Magnetization steps of spins 5/2 on a 2×4 grid

All 8 sites have spin s = 5/2. H = Σ J Sᵢ·Sⱼ over 10 bonds:
J = 1 on 1–2, 1–5, 2–3, 2–6, 3–4, 3–7, 4–8, 5–6, 6–7, 7–8
Bound the lowest energy E(S) of each total spin. With M the total Sᶻ, which M are provably the ground state's in H − hM?

Bounds on E(S) are rounded outwards (lower ones down, upper ones up), and the largest ε is rounded up. Gaps, steps and percentages come from the printed numbers.

The polarized state has E(20) = 10×6.25 = 62.5. A magnon Σ uᵢS⁻ᵢ lowers this by ε if εuᵢ = Σⱼ J sⱼ(uᵢ − uⱼ). Here Σⱼ J sⱼ is 5 on {1,4,5,8} and 7.5 on {2,3,6,7}, which leads to ε(ε − 5)²(ε − 10)(ε² − 10ε + 25/2)(ε² − 20ε + 175/2) = 0. The largest ε is the top root of ε² − 20ε + 175/2, just under 13.5356. With each spin split into 2s spins 1/2, magnons are bosons whose hard cores and SᶻSᶻ repulsion (J > 0) only raise the energy, so E(20 − k) ≥ 62.5 − 13.5356k, and ε is the saturation field.

For S = 18, split H − 13M into solvable pieces, whose minima add up to a lower bound. S(A) sums the spins on the sites A, and a ⊗ b → c gives the sizes of two spins and of their sum. M′ is a piece's own M:
  S₁·S₂ − 5M′ is least at 5/2 ⊗ 5/2 → 4: 1.25 − 5×4 = −18.75; likewise S₃·S₄, S₅·S₆ and S₇·S₈
  S₁·S₅ − 5M′ is least at 5/2 ⊗ 5/2 → 4: 1.25 − 5×4 = −18.75; likewise S₄·S₈
  S(2,7)·S(3,6) − 8M′ is least at 5 ⊗ 5 → 7: −2 − 8×7 = −58
The pieces' fields total 2×5 = 10 on 1, 4, 5, 8; 8 + 5 = 13 on 2, 3, 6, 7. The field missing on single spins costs at most 4×3×(5/2) = 30. The sum is −4×18.75 − 2×18.75 − 58 − 30 = −200.5, so at M = S, E(S) ≥ −200.5 + 13S.

A moment bound minimizes ⟨H⟩ requiring only ⟨O†O⟩ ≥ 0 for spin polynomials O of a given degree (at degree 3, scalars and vectors on connected sites), and that S² acts as S(S+1) in the moments used. From degree 2 it also uses two facts about a sector's lowest state: ⟨[H, Sᵢ·Sⱼ×Sₖ]⟩ = 0, and ⟨[O, [H, O]]⟩ ≥ 0 for O = Σ c Sᵢ·Sⱼ. At S = 18 the sizes are 10 (<0.1 s), 128 (<0.1 s) and 484 (0.3 s) moments. Certified bounds on E(S), with the pieces retuned for each S:
S | multiplets | magnons ≥ | pieces ≥ | degree 1 ≥ | degree 2 ≥ | degree 3 ≥ | trial ≤
19 | 7 | 48.96 | 47.50 | 28.18 | 48.88 | 48.96 | 48.97
18 | 28 | 35.42 | 33.50 | 16.07 | 36.14 | 36.29 | 36.30
17 | 84 | 21.89 | 20.50 | 4.72 | 24.25 | 24.45 | 24.47
16 | 210 | 8.35 | 8.50 | −5.88 | 13.17 | 13.42 | 13.45
15 | 462 | −5.18 | −1.50 | −15.77 | 2.89 | 3.17 | 3.21
14 | 916 | −18.72 | −10.50 | −24.96 | −6.64 | −6.33 | −6.29
13 | 1660 | −32.25 | −19.50 | −33.47 | −15.43 | −15.11 | −15.06
12 | 2779 | −45.79 | −28.50 | −41.32 | −23.53 | −23.19 | −23.14
11 | 4333 | −59.33 | −35.50 | −48.52 | −30.94 | −30.60 | −30.55
10 | 6328 | −72.86 | −42.50 | −55.09 | −37.69 | −37.36 | −37.31
9 | 8680 | −86.40 | −49.17 | −61.04 | −43.79 | −43.48 | −43.43
8 | 11,200 | −99.93 | −55.50 | −66.37 | −49.26 | −48.97 | −48.92
7 | 13,600 | −113.47 | −60.00 | −71.09 | −54.11 | −53.85 | −53.80
6 | 15,520 | −127.00 | −64.50 | −75.21 | −58.34 | −58.11 | −58.06
5 | 16,576 | −140.54 | −67.50 | −78.73 | −61.96 | −61.76 | −61.72
4 | 16,429 | −154.07 | −70.17 | −81.66 | −64.98 | −64.81 | −64.78
3 | 14,875 | −167.61 | −72.10 | −84.00 | −67.38 | −67.26 | −67.22
2 | 11,900 | −181.15 | −72.50 | −85.75 | −69.18 | −69.09 | −69.07
1 | 7700 | −194.68 | −72.50 | −86.92 | −70.38 | −70.32 | −70.30
0 | 2666 | −208.22 | −72.50 | −87.51 | −70.97 | −70.93 | −70.92

Relative to the spectrum's width, about 62.5 + 70.92 = 133.42, the worst gaps to the trial energies are 103% for magnons (at S = 0), 4.9% for pieces (at S = 8), 16% for degree 1 (at S = 19), 0.29% for degree 2 (at S = 11) and 0.037% for degree 3.

M = S is lowest wherever its trial energy − hS is below the lower bound − hS′ of every other spin S′. That proves these steps below saturation:
  M = 0 between h = 0 and −70.32 + 70.92 = 0.6
  M = 1 between h = −70.3 + 70.93 = 0.63 and −69.09 + 70.3 = 1.21
  M = 2 between h = −69.07 + 70.32 = 1.25 and −67.26 + 69.07 = 1.81
  M = 3 between h = −67.22 + 69.09 = 1.87 and −64.81 + 67.22 = 2.41
  M = 4 between h = −64.78 + 67.26 = 2.48 and −61.76 + 64.78 = 3.02
  M = 5 between h = −61.72 + 64.81 = 3.09 and −58.11 + 61.72 = 3.61
  M = 6 between h = −58.06 + 61.76 = 3.7 and −53.85 + 58.06 = 4.21
  M = 7 between h = −53.8 + 58.11 = 4.31 and −48.97 + 53.8 = 4.83
  M = 8 between h = −48.92 + 53.85 = 4.93 and −43.48 + 48.92 = 5.44
  M = 9 between h = −43.43 + 48.97 = 5.54 and −37.36 + 43.43 = 6.07
  M = 10 between h = −37.31 + 43.48 = 6.17 and −30.6 + 37.31 = 6.71
  M = 11 between h = −30.55 + 37.36 = 6.81 and −23.19 + 30.55 = 7.36
  M = 12 between h = −23.14 + 30.6 = 7.46 and −15.11 + 23.14 = 8.03
  M = 13 between h = −15.06 + 23.19 = 8.13 and −6.33 + 15.06 = 8.73
  M = 14 between h = −6.29 + 15.11 = 8.82 and 3.17 + 6.29 = 9.46
  M = 15 between h = 3.21 + 6.33 = 9.54 and 13.42 − 3.21 = 10.21
  M = 16 between h = 13.45 − 3.17 = 10.28 and 24.45 − 13.45 = 11
  M = 17 between h = 24.47 − 13.42 = 11.05 and 36.29 − 24.47 = 11.82
  M = 18 between h = 36.3 − 24.45 = 11.85 and 48.96 − 36.3 = 12.66
  M = 19 between h = 48.97 − 36.29 = 12.68 and 62.5 − 48.97 = 13.53
The widest of these, at 19/20 of the full M, spans 6.3% of the saturation field. The graph is bipartite, so Lieb–Mattis gives S = 0 at h = 0 without any numerics.